The three lowest Pᵉ levels of three bosons on a centre of charge 4, by Lehmann's method

Three identical spinless bosons of unit mass and charge −1 move around a fixed charge Z = 4. In the continuum and in atomic units, H = Σᵢ(pᵢ²/2 − 4/rᵢ) + Σᵢ<ⱼ 1/rᵢⱼ. The sector Pᵉ has L = 1 and even parity, with multiplets at E₁ ≤ E₂ ≤ …. Enclose E₁, E₂ and E₃.

Bounds and ranges are rounded outwards (lower ends down, upper ends up), with c and η rounded up. Gaps and the last table's ranges come from the printed numbers.

For a large nuclear charge Z, first-order perturbation theory gives:
order as Z → ∞ | configuration | energy | at Z = 4
1 | 1s2p3p | −(49/72)Z² + 0.4544Z | −9.07
2 | 1s2p4p | −(21/32)Z² + 0.3744Z | −9.00
3 | 1s2p5p | −(129/200)Z² + 0.3347Z | −8.98
4 | 1s2p6p | −(23/36)Z² + 0.3125Z | −8.97

Lehmann's method needs a proved count of the Pᵉ levels below some ρ. Bazley's inequality 1/r₁₂ ≥ P(P r₁₂ P)⁻¹P gives solvable Hamiltonians below H, where P projects on pairs from a set of hydrogenic and compact Slater-type orbitals. All omitted orbitals of each l are lowered to the first of them (marked ≥) and feel no repulsion, so the lowest state that uses one is infinitely degenerate, and caps every bound.
orbitals | states | cap (core + omitted orbitals) | E₁ ≥ | E₂ ≥ | E₃ ≥ | E₄ ≥
no repulsion | – | – | −10.889 | −10.5 | −10.32 | −10.223
1s, 2p–6p | 10 | 1s + ≥3d, ≥3d at −9.778 | −9.778 | −9.778 | −9.778 | −9.778
1s, 2p–10p, 3d + 2 compact | 190 | P° + ≥11p at −9.220 | −9.439 | −9.302 | −9.244 | −9.220
1s, 2p–10p, 3d + 5 compact | 412 | P° + ≥11p at −9.192 | −9.404 | −9.272 | −9.216 | −9.192
1s, 2p–10p, 3d + 9 compact | 792 | P° + ≥11p at −9.188 | −9.398 | −9.266 | −9.211 | −9.188
1s, 2p–11p, 3d + 14 compact | 1640 | P° + ≥12p at −9.174 | −9.395 | −9.264 | −9.208 | −9.179
1s, 2p–11p, 3d–4d + 25 compact | 4879 | P° + ≥12p at −9.172 | −9.391 | −9.260 | −9.205 | −9.177

From above, 500 Gaussians exp(−Σ aᵢⱼ rᵢ·rⱼ) times one component of u × v, with u and v linear in the rᵢ, projected on Pᵉ, give E₁ ≤ −9.385271, E₂ ≤ −9.254824 and E₃ ≤ −9.19993. E₁ and E₂ are at least 0.12 apart; E₂ and E₃ are at least 0.049 apart; E₃ and E₄ are at least 0.022 apart. So exactly three levels lie below ρ = −9.177.

If (H − x)(H − ρ)/(H + c) is negative on a j-dimensional trial space, with H + c > 0, at least j levels lie between x and ρ. For normalized Ritz vectors ψᵢ with values Uᵢ, the inverse is needed only on Rᵢ = (H − Uᵢ)ψᵢ, and only from above (Goerisch). Split H into kinetic and potential energy, T + V. In this sector H ≥ −9.391, so a dilation gives 0.87T + V ≥ −9.391/0.87. Hence H + c ≥ 0.13(T + 4) for c = 11.32 ≥ 0.13 × 4 + 9.391/0.87. Heat kernels then give a matrix η ≥ ⟨Rᵢ,(T + 4)⁻¹Rⱼ⟩. As (ρ + c)/0.13 ≤ 16.5, level i loses about 16.5ηᵢᵢ/(ρ − Uᵢ) while that is well below the spacings. Otherwise a higher vector's loss can drag down the levels beneath it. The proved bounds solve the whole 3×3 problem, in ball arithmetic.
20 Gaussians (1.0 s): U = −9.364, −9.229, −9.173. The last isn't below ρ, so this count gives no lower bound.
60 Gaussians (3.3 s):
  U₁ = −9.384, ‖R₁‖² = 8.74, η₁₁ = 6.50×10⁻⁴, proved E₁ ≥ −9.580
  U₂ = −9.2538, ‖R₂‖² = 8.86, η₂₂ = 6.54×10⁻⁴, proved E₂ ≥ −9.436
  U₃ = −9.1990, ‖R₃‖² = 8.88, η₃₃ = 6.17×10⁻⁴, proved E₃ ≥ −9.382
200 Gaussians (20 s):
  U₁ = −9.38524, ‖R₁‖² = 1.24, loss ≈ 16.5 × 2.84×10⁻⁵/0.208 = 0.0023, proved E₁ ≥ −9.38750
  U₂ = −9.25479, ‖R₂‖² = 1.85, loss ≈ 16.5 × 3.25×10⁻⁵/0.0778 = 0.0069, proved E₂ ≥ −9.26207
  U₃ = −9.1999, ‖R₃‖² = 2.12, loss ≈ 16.5 × 3.31×10⁻⁵/0.0229 = 0.024, proved E₃ ≥ −9.2231
500 Gaussians (130 s):
  U₁ = −9.385271, ‖R₁‖² = 0.516, loss ≈ 16.5 × 1.50×10⁻⁶/0.208 = 1.2×10⁻⁴, proved E₁ ≥ −9.385390
  U₂ = −9.254824, ‖R₂‖² = 0.510, loss ≈ 16.5 × 1.78×10⁻⁶/0.0778 = 3.8×10⁻⁴, proved E₂ ≥ −9.255202
  U₃ = −9.19993, ‖R₃‖² = 0.517, loss ≈ 16.5 × 2.12×10⁻⁶/0.0229 = 0.0015, proved E₃ ≥ −9.20146

Lower bounds with 500 Gaussians, and gaps relative to binding energies of about 0.274, 0.144 and 0.0892:
method | E₁ | E₂ | E₃
comparison Hamiltonian | −9.391 (2.1%) | −9.260 (3.6%) | −9.205 (5.7%)
Lehmann without the weight 1/(H + c) | −31.8 (8200%) | −15.82 (4600%) | −11.86 (3000%)
one vector, ρ = the next comparison level | −9.385460 (0.069%) | −9.255406 (0.40%) | −9.20146 (1.7%)
one vector, ρ = the bound just proved for the level above | −9.385454 (0.067%) | −9.255369 (0.38%) | −9.20146 (1.7%)
all three vectors together | −9.385390 (0.043%) | −9.255202 (0.26%) | −9.20146 (1.7%)
For E₁, moving ρ from −9.260 to −9.177 by including the higher vectors narrows the gap by a factor of 1.6.

A core with L = 0 and even parity can't couple with a free boson to Pᵉ. The Pᵉ continuum starts at the lowest P° level of two bosons, which a separate calculation puts in [−9.11078, −9.11077]. The best enclosures follow, with each binding energy also written as 2/ν². The last two columns are the trial states', and uncertified.
i | Eᵢ | Eᵢ − E₁ | binding | ν | ⟨Σrᵢ⟩ | repulsion
1 | [−9.385390, −9.385271] | 0 | [0.27449, 0.27462] | [2.69866, 2.69931] | 7.25 | 1.198
2 | [−9.255202, −9.254824] | [0.13006, 0.13057] | [0.14404, 0.14444] | [3.7210, 3.7263] | 12.1 | 0.9998
3 | [−9.20146, −9.19993] | [0.1838, 0.1855] | [0.0891, 0.0907] | [4.695, 4.738] | 18.5 | 0.9080